# Superexchange as a rigorous lower bound: 5 electrons in 4 orbitals of H₂N···Cl···OCH₃ with Cl 2.42 Å from N and 1.91 Å from O

The reacting complex H₂N···Cl···OCH₃, with Cl 2.42 Å from N and 1.91 Å from O, in a straight line. We keep 5 electrons in 4 atom-centred combinations of ROHF/6-31G orbitals of the doublet, and freeze the other 38. They are 1 = p(Cl→O), 2 = p(O→Cl), 3 = p(Cl), 4 = p(N). Only the Coulomb integrals (pp|qq) and the larger exchange integrals (pq|pq) are kept, and the mean field of the others is included in h.

H = Σ h_pq E_pq + ½ Σ (pq|rs) (E_pq E_rs − δ_qr E_ps), where E_pq = a†_p↑ a_q↑ + a†_p↓ a_q↓. It is defined by these rounded integrals, in millihartree, with h_pq = h_qp and (pq|rs) = (qp|rs) = (rs|pq). Any others are zero.
h11 = −2025, h22 = −1748, h33 = −1944, h44 = −1292, h12 = −198, h13 = −3, h14 = −69, h23 = −4, h24 = 9, h34 = −11
(11|11) = 573, (11|22) = 346, (11|33) = 488, (11|44) = 224, (22|22) = 840, (22|33) = 276, (22|44) = 133, (33|33) = 535, (33|44) = 213, (44|44) = 683
(13|13) = 33

Proved bounds are rounded outwards, and the gaps between them come from the printed numbers. Means, estimates and other approximate numbers below are rounded one at a time, so a list of them can miss its exact total in the last digit, and one that shows as zero may just be small. The bounds and gains that are used to compare choices come from unrounded coefficients, so a proof with rounded ones can differ from them. Choices that are combined are tuned again together, so their gains do not simply add.

The aim is to bound the lowest energy E of 5 electrons from below, starting from the limit of weak hopping. Write n_p = E_pp, T_pq = E_pq + E_qp and S_p for the spin in orbital p, with numbers in place of subscripts, as in T12.

## Charges, spins and hops

An exchange integral K = (pq|pq) contributes −2K S_p·S_q − ½ K n_p n_q, and also moves a pair between the occupations (n_p, n_q) = (2, 0) and (0, 2) with the amplitude K. Adding K to the energy of each of those two makes that pair hopping a square. Dropping these squares leaves
H ≥ D − 198 T12 − 3 T13 − 69 T14 − 4 T23 + 9 T24 − 11 T34 − 66 S1·S3,
where D depends only on the occupations. It is Σ h_pp n_p, plus (pp|pp) for each doubly occupied orbital, plus ((pp|qq) − ½ K) n_p n_q for each p < q, less K where they hold (2, 0) or (0, 2).

Writing the occupations of orbitals 1 to 4 in a row, D is lowest for 1121, where it is −5794. If the hops t T_pq between two singly occupied orbitals lead to occupations that are higher by Δ and Δ′, second-order perturbation theory lowers their singlet by J ≈ 2t²/Δ + 2t²/Δ′. That is Anderson's superexchange, which is an estimate and not a bound.

| hop | t | rise in D | estimated J |
| --- | --- | --- | --- |
| T12 | −198 | 432 (to 2021), 256 (to 0221) | 487.8 |
| T13 | −3 | 38 (to 2111) | none |
| T14 | −69 | 346 (to 2120), 429 (to 0122) | 49.7 |
| T23 | −4 | 295.5 (to 1211) | none |
| T24 | 9 | 499 (to 1220), 758 (to 1022) | 0.5 |
| T34 | −11 | 409.5 (to 1112) | none |

## A trial state

H is small enough to diagonalize numerically, so we use the ground state to choose the total spin and up to six ways to pair the spins. Start from a spin state Φ with the occupations 1121, creating the electrons in the order of their orbitals. A bracket [pq] means that the spins of p and q are ↑↓ − ↓↑, and any other lone spin is up. Then mix in the hops, with amplitudes that are tuned between 0 and twice the estimate −t/Δ, and rounded:
Φ = 10[12] + [14]
X = 0.42 E12 + 0.53 E21 + 0.02 E13 + 0.22 E14 + 0.16 E41 + 0.02 E23 − 0.02 E42 + 0.03 E43
ψ = (1 + X + X²/2) Φ
Summing exactly over its determinants gives, for the main couplings and hops,
⟨S1·S2⟩ ≈ −0.51, ⟨S1·S4⟩ ≈ −0.05
⟨T12⟩ ≈ 1.79, ⟨T14⟩ ≈ 0.31
The hops contribute −376.96 to its energy and the rest of H −5684.37, both rounded up, so E ≤ −6061.3.

## Completing the square on each hop

When orbitals p and q hold two electrons, T_pq connects only their singlet |s⟩ to |20⟩ and |02⟩, each with the amplitude √2. For any α, α′ > 0 take the vectors x = α|20⟩ + √2 t|s⟩ and y = α′|02⟩ + √2 t|s⟩. The nonnegative operator xx†/α + yy†/α′ is then that part of t T_pq, plus α|20⟩⟨20| + α′|02⟩⟨02| + J|s⟩⟨s|. When they hold one or three electrons, T_pq has the eigenvalues ±1, so t T_pq + |t| ≥ 0. Altogether,
t T_pq ≥ −F(n_p, n_q) − J |s⟩⟨s|, with J = 2t²/α + 2t²/α′,
where F(2, 0) = α, F(0, 2) = α′, F = |t| when n_p + n_q is odd, and F = 0 otherwise. On singly occupied orbitals |s⟩⟨s| = ¼ − S_p·S_q.

A larger α gives a smaller J, but it is taken from the energy of the ionic occupations, which mustn't sink below the rest. So α can be about Δ, less |t| for each other hop that the transfer leaves with an odd number of electrons, plus the spin energy that the transfer destroys. Occupations with two transfers limit the sum of two α, and at a fixed sum, Σ t²/α is least with each α in proportion to |t|. These values were tuned numerically, and each J is rounded up. To allow for rounding, the tuning for a proof keeps 1.5 millihartree to spare on all the occupations but those of Φ.

| hop | Σ of the sizes of the other hops at its ends | α | α′ | J |
| --- | --- | --- | --- | --- |
| T12 | 85 | 649 | 475 | 285.9 |
| T13 | 282 | 7.3 | 0.1 | 182.5 |
| T14 | 221 | 423 | 473 | 42.7 |
| T23 | 221 | 111 | 1.4 | 23.2 |
| T24 | 282 | 398 | 239 | 1.1 |
| T34 | 85 | 13 | 304 | 19.5 |

A hop that has an odd number of electrons in 1121 itself would lose a whole |t| there. But its two values of F need only have a product of at least t², so move most of the cost to the other side:
T13: F(2, 1) = 26 and F(1, 2) = 0.4
T23: F(2, 1) = 34 and F(1, 2) = 0.5
T34: F(1, 2) = 115 and F(2, 1) = 1.1

Now H is at least D − Σ F plus spin terms. These are −J/4 for each hop whose orbitals are both singly occupied, and the Heisenberg model
285.9 S1·S2 + 116.5 S1·S3 + 42.7 S1·S4 + 23.2 S2·S3 + 1.1 S2·S4 + 19.5 S3·S4

## Bounding the spins

In 1121 only orbitals 1, 2 and 4 have spins, so concentrate on the couplings among those, and bound each of the others by itself. Each S_p·S_q lies between −¾ and ¼, which gives about −247.3. But a spin can't satisfy all its couplings at once, so split the model into clusters and bound each whole. Three spins with the couplings a, b and c have their lowest doublet at −(a + b + c)/4 − ½ √(a² + b² + c² − ab − bc − ca), because adding (a + b + c)/4 leaves an operator whose square is constant on doublets.

- 285.9 S1·S2 + 42.7 S1·S4 + 1.1 S2·S4 has a, b, c = 285.9, 42.7, 1.1, so the lowest doublet is near −215.6 and the state with all spins up near 82.4. It is at least −215.7.

With −J/4 for each hop between lone spins, summed and rounded down, the spin terms in 1121 are at least −215.7 − 82.5 = −298.2.

## Checking the occupations

An empty or doubly occupied orbital has no spin, so it drops out of its clusters, and what is left of each is bounded in the same way, rounding down. What remains is a classical problem: to find the lowest total among the 16 ways to occupy the orbitals. The closest contenders are these.

| occupations | D − D(1121) | Σ F | spin terms, at least | total |
| --- | --- | --- | --- | --- |
| 1121 | 0 | 2 | −298.2 | −300.2 |
| 2111 | 38 | 293 | −44 | −299 |
| 0221 | 256 | 554.2 | 0 | −298.2 |
| 2120 | 346 | 643.5 | 0 | −297.5 |
| 2021 | 432 | 729.5 | 0 | −297.5 |
| 2210 | 596 | 892 | 0 | −296 |
| 2012 | 737 | 1033 | 0 | −296 |
| 0212 | 803 | 1100 | 0 | −297 |

The other 8 have totals of at least −251.6. Hence E ≥ −5794 − 300.2 = −6094.2.

The lower bound is at most 32.9 below the upper bound. Evaluating each nonnegative part in ψ shows where that slack lies.

| part | slack |
| --- | --- |
| the squares for T12 | 2.6 |
| the squares for T14 | 15.2 |
| the squares for the weaker hops | 6.6 |
| the squares for pair hopping | 6.0 |
| the bounds on the spin terms | 0.1 |
| occupations whose total isn't the lowest | 2.3 |
| rounding of the total and of the rows above | 0.1 |

## Letting α depend on the other orbitals

A transfer can cost much less once other electrons have moved, and a single α has to respect the cheapest case. The least rise in D for each of the main hops between lone spins, first from 1121 and then from any occupations with one electron at each of its ends, is: T12, 256 and 256; T14, 346 and 300.5; T24, 499 and 499.

The other orbitals' occupations commute with T_pq, so its squares may depend on them. When they differ from those in 1121, use other values β and β′ in place of α and α′. The singlet then costs 2t²/β + 2t²/β′, and any excess over J, rounded up, becomes F(1, 1).

With everything optimized again and nothing rounded, the bound would be about −6093.2 without any β. From there, using β for one hop would gain (computed, not proved): T12, 0.9; T14, 1.0; T24, 0.1. Doing it for all of these would gain 1.3. That is too little of the gap of 32.9 to be worth a second proof.

## Result

So −6094.2 ≤ E ≤ −6061.3 is proved for this Hamiltonian. The window is 32.9 millihartree wide. Diagonalizing in floating point gives E ≈ −6061.8, which isn't part of the proof.

# The same method for two C–Cl σ bonds of dichlorocarbene with its Cl1–C and C–Cl3 bonds stretched to 2.30 Å

Dichlorocarbene (CCl₂, SMILES Cl[C]Cl, with its heavy atoms numbered from the left), with its Cl1–C and C–Cl3 bonds stretched from 1.67 to 2.30 Å. We keep 4 electrons in 4 atom-centred combinations of RHF/cc-pVDZ orbitals, and freeze the other 36. They are 1 = p(Cl1→C), 2 = p(C→Cl1), 3 = p(C→Cl3), 4 = p(Cl3→C). Only the Coulomb integrals (pp|qq) and the larger exchange integrals (pq|pq) are kept, and the mean field of the others is included in h.

H = Σ h_pq E_pq + ½ Σ (pq|rs) (E_pq E_rs − δ_qr E_ps), where E_pq = a†_p↑ a_q↑ + a†_p↓ a_q↓. It is defined by these rounded integrals, in units of 5 millihartree, with h_pq = h_qp and (pq|rs) = (qp|rs) = (rs|pq). Any others are zero.
h11 = −264, h22 = −307, h33 = −307, h44 = −264, h12 = −25, h13 = 1, h14 = −2, h23 = −4, h24 = 1, h34 = −25
(11|11) = 113, (11|22) = 59, (11|33) = 50, (11|44) = 32, (22|22) = 128, (22|33) = 112, (22|44) = 50, (33|33) = 128, (33|44) = 59, (44|44) = 113
(23|23) = 7

The aim is to bound the lowest energy E of 4 electrons from below, starting from the limit of weak hopping.

## Charges, spins and hops

An exchange integral K = (pq|pq) contributes −2K S_p·S_q − ½ K n_p n_q, and also moves a pair between the occupations (n_p, n_q) = (2, 0) and (0, 2) with the amplitude K. Adding K to the energy of each of those two makes that pair hopping a square. Dropping these squares leaves
H ≥ D − 25 T12 + T13 − 2 T14 − 4 T23 + T24 − 25 T34 − 14 S2·S3,
where D depends only on the occupations. It is Σ h_pp n_p, plus (pp|pp) for each doubly occupied orbital, plus ((pp|qq) − ½ K) n_p n_q for each p < q, less K where they hold (2, 0) or (0, 2).

Writing the occupations of orbitals 1 to 4 in a row, D is lowest for 1111, where it is −783.5.

| hop | t | rise in D | estimated J |
| --- | --- | --- | --- |
| T12 | −25 | 20.5 (to 2011), 102.5 (to 0211) | 73.17 |
| T13 | 1 | 29.5 (to 2101), 111.5 (to 0121) | 0.09 |
| T14 | −2 | 81 (to 2110), 81 (to 0112) | 0.20 |
| T23 | −4 | 12.5 (to 1201), 12.5 (to 1021) | 5.12 |
| T24 | 1 | 111.5 (to 1210), 29.5 (to 1012) | 0.09 |
| T34 | −25 | 102.5 (to 1120), 20.5 (to 1102) | 73.17 |

## A trial state

H is small enough to diagonalize numerically, so we use the ground state to choose the total spin and up to six ways to pair the spins. Start from a spin state Φ with the occupations 1111, creating the electrons in the order of their orbitals. A bracket [pq] means that the spins of p and q are ↑↓ − ↓↑. Then mix in the hops, with amplitudes that are tuned between 0 and twice the estimate −t/Δ, and rounded:
Φ = 5[12][34] + [13][24]
X = 0.5 E12 + 0.22 E21 − 0.07 E13 + 0.03 E14 + 0.03 E41 + 0.01 E23 + 0.01 E32 − 0.07 E42 + 0.22 E34 + 0.5 E43
ψ = (1 + X + X²/2) Φ
Summing exactly over its determinants gives, for the main couplings and hops,
⟨S1·S2⟩ ≈ −0.55, ⟨S2·S3⟩ ≈ 0.05, ⟨S3·S4⟩ ≈ −0.55
⟨T12⟩ ≈ 1.60, ⟨T34⟩ ≈ 1.60
The hops contribute −80.40 to its energy and the rest of H −764.83, both rounded up, so E ≤ −845.23.

## Completing the square on each hop

These values were tuned numerically, and each J is rounded up.

| hop | Σ of the sizes of the other hops at its ends | α | α′ | J |
| --- | --- | --- | --- | --- |
| T12 | 8 | 53 | 90 | 37.48 |
| T13 | 56 | 26 | 70 | 0.11 |
| T14 | 52 | 3.1 | 3.1 | 5.17 |
| T23 | 52 | 6.2 | 6.2 | 10.33 |
| T24 | 56 | 70 | 26 | 0.11 |
| T34 | 8 | 90 | 53 | 37.48 |

Now H is at least D − Σ F plus spin terms. These are −J/4 for each hop whose orbitals are both singly occupied, and the Heisenberg model
37.48 S1·S2 + 0.11 S1·S3 + 5.17 S1·S4 − 3.67 S2·S3 + 0.11 S2·S4 + 37.48 S3·S4

## Bounding the spins

Each S_p·S_q lies between −¾ and ¼, which gives about −61.18. But a spin can't satisfy all its couplings at once, so split the model into clusters and bound each whole. The formula for three spins also gives the lowest singlet of four spins, with a, b, c = J12 + J34, J13 + J24, J14 + J23 in terms of their couplings. Every level of four spins that isn't a singlet appears among the four states with one spin down.

- 37.48 S1·S2 + 0.11 S1·S3 + 5.17 S1·S4 − 3.67 S2·S3 + 0.11 S2·S4 + 37.48 S3·S4 has a, b, c = 74.96, 0.22, 1.5, so the lowest singlet is near −56.22, the lowest state with one spin down near −19.58 and the state with all spins up near 19.17. It is at least −56.23.

With −J/4 for each hop between lone spins, summed and rounded down, the spin terms in 1111 are at least −56.23 − 22.67 = −78.9.

## Checking the occupations

What remains is a classical problem: to find the lowest total among the 19 ways to occupy the orbitals. The closest contenders are these.

| occupations | D − D(1111) | Σ F | spin terms, at least | total |
| --- | --- | --- | --- | --- |
| 1111 | 0 | 0 | −78.9 | −78.9 |
| 2011 and one more with the same numbers | 20.5 | 61 | −37.48 | −77.98 |
| 2020 and one more with the same numbers | 75.5 | 152.3 | 0 | −76.8 |
| 2002 | 81.5 | 158 | 0 | −76.5 |
| 0220 | 245.5 | 320 | 0 | −74.5 |

The other 12 have totals of at least −52.62. Hence E ≥ −783.5 − 78.9 = −862.4.

The lower bound is at most 17.17 below the upper bound.

| part | slack |
| --- | --- |
| the squares for T12 | 2.68 |
| the squares for T34 | 2.68 |
| the squares for the weaker hops | 8.08 |
| the squares for pair hopping | 0.19 |
| the bounds on the spin terms | 0.57 |
| occupations whose total isn't the lowest | 2.97 |

## Letting α depend on the other orbitals

The least rise in D for each of the main hops between lone spins, first from 1111 and then from any occupations with one electron at each of its ends, is: T12, 20.5 and −27; T13, 29.5 and 0; T14, 81 and 63; T23, 12.5 and −5.5; T24, 29.5 and 0; T34, 20.5 and −27.

The other orbitals' occupations commute with T_pq, so its squares may depend on them. When they differ from those in 1111, use other values β and β′ in place of α and α′.

With everything optimized again and nothing rounded, the bound would be about −861.65 without any β. From there, using β for one hop would gain (computed, not proved): T12, 1.94; T13, 0.01; T14, 1.02; T23, 1.85; T24, 0.01; T34, 1.94. Doing it for all of these would gain 6.71. A hop can help with others though not alone, so start from all of them, and leave out each in turn, smallest gain first, if nine tenths of that total remains. Do it for T12, T23 and T34.

| hop | α | α′ | J | β, β′ and F(1, 1) |
| --- | --- | --- | --- | --- |
| T12 | 49 | 131 | 35.06 | 69, 73, 0.18 |
| T13 | 6.7 | 85 | 0.33 | none |
| T14 | 3.6 | 3.6 | 4.45 | none |
| T23 | 27 | 27 | 2.38 | 0.66, 0.66, 94.59 |
| T24 | 85 | 6.7 | 0.33 | none |
| T34 | 131 | 49 | 35.06 | 73, 69, 0.18 |

The clusters become
- 35.06 S1·S2 + 0.33 S1·S3 + 4.45 S1·S4 − 11.62 S2·S3 + 0.33 S2·S4 + 35.06 S3·S4 has a, b, c = 70.12, 0.66, −7.17, so the lowest singlet is near −52.75, the lowest state with one spin down near −19.49 and the state with all spins up near 15.90. It is at least −52.75.

With −J/4 for each hop between lone spins, summed and rounded down, the spin terms in 1111 are at least −52.75 − 19.41 = −72.16.

| occupations | D − D(1111) | Σ F | spin terms, at least | total |
| --- | --- | --- | --- | --- |
| 1111 | 0 | 0 | −72.16 | −72.16 |
| 1201 and one more with the same numbers | 12.5 | 79 | −4.46 | −70.96 |
| 2011 and one more with the same numbers | 20.5 | 57.18 | −35.07 | −71.75 |
| 2020 and one more with the same numbers | 75.5 | 146.26 | 0 | −70.76 |
| 2110 and one more with the same numbers | 81 | 150.19 | −3.51 | −72.7 |
| 2002 | 81.5 | 151.4 | 0 | −69.9 |
| 1120 and one more with the same numbers | 102.5 | 139.18 | −35.07 | −71.75 |
| 0220 | 245.5 | 316 | 0 | −70.5 |

The other 6 have totals of at least −33.54. Hence E ≥ −783.5 − 72.7 = −856.2.

The lower bound is at most 10.97 below the upper bound.

| part | slack |
| --- | --- |
| the squares for T12 | 2.49 |
| the squares for T34 | 2.49 |
| the squares for the weaker hops | 4.69 |
| the squares for pair hopping | 0.19 |
| the bounds on the spin terms | 0.17 |
| occupations whose total isn't the lowest | 0.93 |
| rounding of the total and of the rows above | 0.01 |

## Result

So −856.20 ≤ E ≤ −845.23 is proved for this Hamiltonian. The window is 10.97 wide (about 55 millihartree). Diagonalizing in floating point gives E ≈ −848.09, which isn't part of the proof.

# The same method for two C–Cl σ bonds of dichlorocarbene with its Cl1–C and C–Cl3 bonds stretched to 3.30 Å

Dichlorocarbene (CCl₂, SMILES Cl[C]Cl, with its heavy atoms numbered from the left), with its Cl1–C and C–Cl3 bonds stretched from 1.67 to 3.30 Å. We keep 4 electrons in 4 atom-centred combinations of RHF/cc-pVDZ orbitals, and freeze the other 36. They are 1 = p(Cl1→C), 2 = p(C→Cl1), 3 = p(C→Cl3), 4 = p(Cl3→C). Only the Coulomb integrals (pp|qq) and the larger exchange integrals (pq|pq) are kept, and the mean field of the others is included in h.

H = Σ h_pq E_pq + ½ Σ (pq|rs) (E_pq E_rs − δ_qr E_ps), where E_pq = a†_p↑ a_q↑ + a†_p↓ a_q↓. It is defined by these rounded integrals, in units of 5 millihartree, with h_pq = h_qp and (pq|rs) = (qp|rs) = (rs|pq). Any others are zero.
h11 = −206, h22 = −259, h33 = −259, h44 = −206, h12 = −5, h13 = 1, h23 = −1, h24 = 1, h34 = −5
(11|11) = 103, (11|22) = 37, (11|33) = 34, (11|44) = 20, (22|22) = 118, (22|33) = 106, (22|44) = 34, (33|33) = 118, (33|44) = 37, (44|44) = 103
(23|23) = 6

The aim is to bound the lowest energy E of 4 electrons from below, starting from the limit of weak hopping.

## Charges, spins and hops

An exchange integral K = (pq|pq) contributes −2K S_p·S_q − ½ K n_p n_q, and also moves a pair between the occupations (n_p, n_q) = (2, 0) and (0, 2) with the amplitude K. Adding K to the energy of each of those two makes that pair hopping a square. Dropping these squares leaves
H ≥ D − 5 T12 + T13 − T23 + T24 − 5 T34 − 12 S2·S3,
where D depends only on the occupations. It is Σ h_pp n_p, plus (pp|pp) for each doubly occupied orbital, plus ((pp|qq) − ½ K) n_p n_q for each p < q, less K where they hold (2, 0) or (0, 2).

Writing the occupations of orbitals 1 to 4 in a row, D is lowest for 1111, where it is −665.

| hop | t | rise in D | estimated J |
| --- | --- | --- | --- |
| T12 | −5 | 36 (to 2011), 111 (to 0211) | 1.84 |
| T13 | 1 | 39 (to 2101), 114 (to 0121) | 0.07 |
| T23 | −1 | 9 (to 1201), 9 (to 1021) | 0.44 |
| T24 | 1 | 114 (to 1210), 39 (to 1012) | 0.07 |
| T34 | −5 | 111 (to 1120), 36 (to 1102) | 1.84 |

## A trial state

H is small enough to diagonalize numerically, so we use the ground state to choose the total spin and up to six ways to pair the spins. Start from a spin state Φ with the occupations 1111, creating the electrons in the order of their orbitals. A bracket [pq] means that the spins of p and q are ↑↓ − ↓↑. Then mix in the hops, with amplitudes that are tuned between 0 and twice the estimate −t/Δ, and rounded:
Φ = 10[12][34] + 7[13][24]
X = 0.12 E12 + 0.05 E21 − 0.02 E13 − 0.01 E31 + 0.04 E23 + 0.04 E32 − 0.01 E24 − 0.02 E42 + 0.05 E34 + 0.12 E43
ψ = (1 + X + X²/2) Φ
Summing exactly over its determinants gives, for the main couplings and hops,
⟨S1·S2⟩ ≈ −0.58, ⟨S2·S3⟩ ≈ 0.23, ⟨S3·S4⟩ ≈ −0.58
⟨T12⟩ ≈ 0.54, ⟨T34⟩ ≈ 0.54
The hops contribute −5.609 to its energy and the rest of H −665.119, both rounded up, so E ≤ −670.72.

## Completing the square on each hop

These values were tuned numerically, and each J is rounded up.

| hop | Σ of the sizes of the other hops at its ends | α | α′ | J |
| --- | --- | --- | --- | --- |
| T12 | 3 | 37 | 53 | 2.3 |
| T13 | 11 | 29 | 73 | 0.1 |
| T23 | 12 | 1.7 | 1.7 | 2.36 |
| T24 | 11 | 73 | 29 | 0.1 |
| T34 | 3 | 53 | 37 | 2.3 |

Now H is at least D − Σ F plus spin terms. These are −J/4 for each hop whose orbitals are both singly occupied, and the Heisenberg model
2.3 S1·S2 + 0.1 S1·S3 − 9.64 S2·S3 + 0.1 S2·S4 + 2.3 S3·S4

## Bounding the spins

Each S_p·S_q lies between −¾ and ¼, which gives about −6.01. But a spin can't satisfy all its couplings at once, so split the model into clusters and bound each whole.

- 2.3 S1·S2 + 0.1 S1·S3 − 9.64 S2·S3 + 0.1 S2·S4 + 2.3 S3·S4 has a, b, c = 4.6, 0.2, −9.64, so the lowest singlet is near −5.10, the lowest state with one spin down near −3.61 and the state with all spins up near −1.21. It is at least −5.11.

With −J/4 for each hop between lone spins, summed and rounded down, the spin terms in 1111 are at least −5.11 − 1.79 = −6.9.

## Checking the occupations

What remains is a classical problem: to find the lowest total among the 19 ways to occupy the orbitals. The closest contenders are these.

| occupations | D − D(1111) | Σ F | spin terms, at least | total |
| --- | --- | --- | --- | --- |
| 1111 | 0 | 0 | −6.9 | −6.9 |
| 1201 and one more with the same numbers | 9 | 13.7 | 0 | −4.7 |
| 2011 and one more with the same numbers | 36 | 40 | −2.31 | −6.31 |
| 2101 and one more with the same numbers | 39 | 40 | −0.11 | −1.11 |
| 2020 and one more with the same numbers | 86 | 91.7 | 0 | −5.7 |
| 2200 and one more with the same numbers | 98 | 103.7 | 0 | −5.7 |
| 2002 | 127 | 132 | 0 | −5 |

The other 7 have totals of at least 25. Hence E ≥ −665 − 6.9 = −671.9.

The lower bound is at most 1.18 below the upper bound.

| part | slack |
| --- | --- |
| the squares for T12 | 0.21 |
| the squares for T34 | 0.21 |
| the squares for the weaker hops | 0.23 |
| the squares for pair hopping | 0.00 |
| the bounds on the spin terms | 0.03 |
| occupations whose total isn't the lowest | 0.49 |
| rounding of the total and of the rows above | 0.01 |

## Letting α depend on the other orbitals

The least rise in D for each of the main hops between lone spins, first from 1111 and then from any occupations with one electron at each of its ends, is: T12, 36 and −25; T13, 39 and −16; T23, 9 and 3; T24, 39 and −16; T34, 36 and −25.

The other orbitals' occupations commute with T_pq, so its squares may depend on them. When they differ from those in 1111, use other values β and β′ in place of α and α′.

With everything optimized again and nothing rounded, the bound would be about −671.83 without any β. From there, using β for one hop would gain (computed, not proved): T12, 0.58; T13, 0.02; T23, 0.07; T24, 0.02; T34, 0.58. Doing it for all of these would gain 0.83. A hop can help with others though not alone, so start from all of them, and leave out each in turn, smallest gain first, if nine tenths of that total remains. Do it for T12 and T34.

| hop | α | α′ | J | β, β′ and F(1, 1) |
| --- | --- | --- | --- | --- |
| T12 | 36 | 111 | 1.84 | 33, 55, 0.59 |
| T13 | 32 | 68 | 0.1 | none |
| T23 | 2.7 | 2.7 | 1.49 | none |
| T24 | 68 | 32 | 0.1 | none |
| T34 | 111 | 36 | 1.84 | 55, 33, 0.59 |

The clusters become
- 1.84 S1·S2 + 0.1 S1·S3 − 10.51 S2·S3 + 0.1 S2·S4 + 1.84 S3·S4 has a, b, c = 3.68, 0.2, −10.51, so the lowest singlet is near −4.75, the lowest state with one spin down near −3.60 and the state with all spins up near −1.66. It is at least −4.75.

With −J/4 for each hop between lone spins, summed and rounded down, the spin terms in 1111 are at least −4.75 − 1.35 = −6.1.

| occupations | D − D(1111) | Σ F | spin terms, at least | total |
| --- | --- | --- | --- | --- |
| 1111 | 0 | 0 | −6.1 | −6.1 |
| 1201 and one more with the same numbers | 9 | 14.7 | 0 | −5.7 |
| 2011 and one more with the same numbers | 36 | 39.59 | −1.84 | −5.43 |
| 2101 and one more with the same numbers | 39 | 43 | −0.11 | −4.11 |
| 2020 and one more with the same numbers | 86 | 90.7 | 0 | −4.7 |
| 2200 and one more with the same numbers | 98 | 102.7 | 0 | −4.7 |
| 1120 and one more with the same numbers | 111 | 114.59 | −1.84 | −5.43 |
| 2002 | 127 | 130 | 0 | −3 |

The other 5 have totals of at least 31. Hence E ≥ −665 − 6.1 = −671.1.

The lower bound is at most 0.38 below the upper bound.

| part | slack |
| --- | --- |
| the squares for T12 | 0.04 |
| the squares for T34 | 0.04 |
| the squares for the weaker hops | 0.23 |
| the squares for pair hopping | 0.00 |
| the bounds on the spin terms | 0.01 |
| occupations whose total isn't the lowest | 0.05 |
| rounding of the total and of the rows above | 0.01 |

## Result

So −671.10 ≤ E ≤ −670.72 is proved for this Hamiltonian. The window is 0.38 wide (about 1.9 millihartree). Diagonalizing in floating point gives E ≈ −670.76, which isn't part of the proof.